Delsarte–Yudin bounds for 36 particles on a circle with the Hertzian repulsion max(0, 1 − r/1.1)^(5/2)

N = 36 classical particles lie on the unit circle in ℝ², and r is the chord between two. The energy E sums max(0, 1 − r/1.1)^(5/2) over all 630 pairs, and E₀ is its minimum. Particles may coincide.

Bounds are rounded outwards (lower ones down, upper ones up). Gaps and the slack on the trial come from the printed bounds.

Write max(0, 1 − r/1.1)^(5/2) as f(t), with t = x·y = 1 − r²/2. For a pair at the angle θ put P_k(t) = cos kθ. By the addition theorem, each structure factor S_k = 1 + (1/18) Σ_pairs P_k(t) is a sum of squares. For h = Σ c_k P_k,
E = 648 c₀ − 18 h(1) + Σ_pairs (f − h) + 18 Σ_(k≥1) c_k S_k,
so E₀ ≥ 648 c₀ − 18 h(1) if h ≤ f and c₁, c₂, … ≥ 0. Numerically f = 0.101 + 0.192 P₁ + 0.165 P₂ + 0.128 P₃ + 0.0912 P₄ + 0.0610 P₅ + 0.0404 P₆ + 0.0284 P₇ + 0.0218 P₈ + … No coefficient with 1 ≤ k ≤ 20 is below −10⁻⁵.

Linear programs find h, and interval arithmetic proves h ≤ f. The dual optimum (uncertified) gives a particle w partners at each contact point t, and its first negative S_k shows the least degree worth trying next. Up to degree 1 nothing beats h = 0 noticeably.
degree | t (w) with w ≥ 0.01 | f(t) | lower bound | next S_k ≤ −0.002 (k ≤ 36) | seconds
2 | −1 (11.9), 0.471 (23.1) | 0, 0.001 | 0.4 | S₃ = −34 | 0.06
3 | −0.712 (17.8), 0.681 (17.2) | 0, 0.039 | 12.1 | S₄ = −34 | 0.1
4 | −1 (7.2), −0.318 (14.3), 0.787 (13.6) | 0, 0, 0.105 | 25.6 | S₅ = −34 | 0.04
5 | −0.868 (11.9), −0.011 (11.9), 0.846 (11.2) | 0, 0, 0.173 | 34.9 | S₆ = −34 | 0.1
7 | −0.925 (9), −0.388 (8.9), 0.37 (8.9), 0.908 (8.2) | 0, 0, 0, 0.291 | 42.93 | S₈ = −34 | 0.07
9 | −0.951 (7.2), −0.591 (7.2), −0.008 (7.1), 0.576 (7.1), 0.937 (6.4) | 0, 0, 0, 0.011, 0.378 | 45.24 | S₁₀ = −33 | 0.2
12 | −1 (2.8), …, −0.126 (5.5), 0.346 (5.5), 0.737 (5.4), 0.959 (4.8) | 0, …, 0, 0, 0.068, 0.471 | 47.45 | S₁₃ = −33 | 0.1
36 | −1 (0.79), …, 0.782 (1.7), 0.87 (1.9), 0.94 (2), 0.985 (2) | 0, …, 0.101, 0.211, 0.388, 0.652 | 48.85553 | – | 0.2

The best of 300 descents has, numerically, the same distances around every particle, with t from −1 to 0.985. Its S_k start 0, 0, 0, 0, 0, 0, 0, 0. Its verified energy gives 48.85553 ≤ E₀ ≤ 48.85763. Random positions average 63.84, so the correlation energy (the amount that the upper bound saves) is 14.98. Relative to the correlation energy, the gap is 323% at degree 2, 245% at 3, 155% at 4, 93% at 5, 40% at 7, 24% at 9, 9.4% at 12 and 0.014% at 36.

A short certificate is exactly
h = 0.08865 + 0.1704 P₁ + 0.1454 P₂ + 0.1101 P₃ + 0.074 P₄ + 0.0446 P₅ + 0.0249 P₆ + 0.0135 P₇ + 0.0074 P₈ + 0.0034 P₉,
with h ≤ f proved on 32 subintervals. It has h(1) = 0.68235 against f(1) = 1, so E₀ ≥ 45.16. Its slack on the trial is 3.70. From unrounded values, the S_k supply under 0.1% of that. The table shares out the rest, assigning the trial's pairs to the nearest local minimum of f − h.
t | P₁, P₂, P₃, P₄, P₅, P₆, P₇, P₈, P₉ | f | h | pairs | share of slack
−0.953 | −0.953, 0.816, −0.603, 0.333, −0.032, −0.273, 0.551, −0.778, 0.932 | 0 | −0.00014 | 126 | 3.2%
−0.589 | −0.589, −0.306, 0.95, −0.813, 0.008, 0.804, −0.954, 0.32, 0.577 | 0 | −5×10⁻⁶ | 144 | 5.0%
−0.004 | −0.004, −1, 0.012, 1, −0.02, −1, 0.028, 0.999, −0.036 | 0 | −0.00025 | 108 | 5.0%
0.577 | 0.577, −0.334, −0.963, −0.777, 0.066, 0.853, 0.918, 0.207, −0.68 | 0.01086 | 0.01074 | 108 | 9.2%
0.937 | 0.937, 0.756, 0.48, 0.143, −0.212, −0.54, −0.8, −0.959, −0.998 | 0.37754 | 0.37743 | 144 | 77.6%

The same h gives E₀ ≥ 0.044325N² − 0.341175N for every N.
N | lower | upper
34 | 39.63 | 42.77
35 | 42.35 | 45.76
36 | 45.16 | 48.85763
37 | 48.05 | 52.06
38 | 51.04 | 55.36